The mixture A₂₀B in a three-dimensional trap, with Gaussian forces

20 bosons A of mass 4 and one particle B of mass 1 move in ℝ³, each with p²/2m + ½mx² (ħ = ω = 1). A pair at distance r has V = 0.2 exp(−r²) for AA and V = 0.8 exp(−r²) for AB. E is the ground-state energy.

Bounds, including those on the pairs' levels, are rounded outwards (lower ones down, upper ones up). The gap and its percentage come from the printed numbers.

The total mass is 80 + 1 = 81. Post's identity makes H − 3/2 a sum of pair terms ½wp² + ½kr² + V, with k = mm′/81 and w = (m + m′)²/(81mm′). Bazley's projection certifies their levels.
pair | number | k | w | √(wk) | first order | level ≥
AA | 190 | 16/81 | 4/81 | 0.098765 | 0.1481 + 0.1089 | 0.2451
AB | 20 | 4/81 | 25/324 | 0.06173 | 0.0926 + 0.2370 | 0.1870
So E ≥ 1.5 + 190 × 0.2451 + 20 × 0.1870 = 51.8090.

The internal kinetic energy of A₂₀ can be reshared, since any normalized mix of pᵢ − P/N, pⱼ − P′/N′ and two species' relative momentum is conjugate to r, with P and P′ their total momenta. A share s from N bosons of total mass M gives like pairs w = 4s/M, and n unlike pairs √w = Σ√(s(N − 1)²/Mn) + √((M + M′)²/81MM′n). A gives 0.984 (was 80/81) to AA and 0.016 (was 1/81) to AB (0.16 s to optimize).
pair | w, rounded down | √(wk) | first order | level ≥
AA | 0.984 × 1/20 ≥ 0.049200 | 0.09858 | 0.1479 + 0.1090 | 0.2449
AB | [√(0.016 × 361/1600) + √(81/1600)]² ≥ 0.081272 | 0.06335 | 0.0950 + 0.2319 | 0.1889
Now E ≥ 1.5 + 190 × 0.2449 + 20 × 0.1889 = 51.8090.

From above take exp(−½Σar²), with a = 0.137 for AA and 0.0173 for AB. A pair has ⟨r²⟩ = (3/2)R and ⟨exp(−r²)⟩ = (1 + R)^(−3/2), where R is its resistance in a network of conductances a. Modes within A have stiffness 20 × 0.137 + 1 × 0.0173 = 2.7573. Energies are rounded up.
pair | R | (3/4)a(1/m + 1/m′) | (3/4)kR | ⟨V⟩ | all such pairs
AA | 2/2.7573 ≈ 0.7253 | 0.05138 | 0.10746 | 0.08826 | 46.94900
AB | (19/20)/2.7573 + 1/0.3460 ≈ 3.2347 | 0.01622 | 0.11981 | 0.09181 | 4.55680
With the centre of mass, E ≤ 53.0058.

So 51.8090 ≤ E ≤ 53.0058. The gap 1.1968 is 6.4% of the trial state's Σ|⟨V⟩| = 18.6, and resharing gained nothing. Gaussians of the unrounded widths overshoot the reshared levels by totals of 0.3215 for AA and 0.8313 for AB, leaving 0.0440 for the trial state's extra kinetic energy and rounding.

Changing only AB gives:
V for AB | A's share to AB | Post | reshared | upper
−0.8 exp(−r²) | 0.22 | 41.315 | 43.330 | 43.818
0.4 exp(−r²) | 0.013 | 51.297 | 51.284 | 51.931
1.6 exp(−r²) | 0.019 | 52.303 | 52.299 | 54.510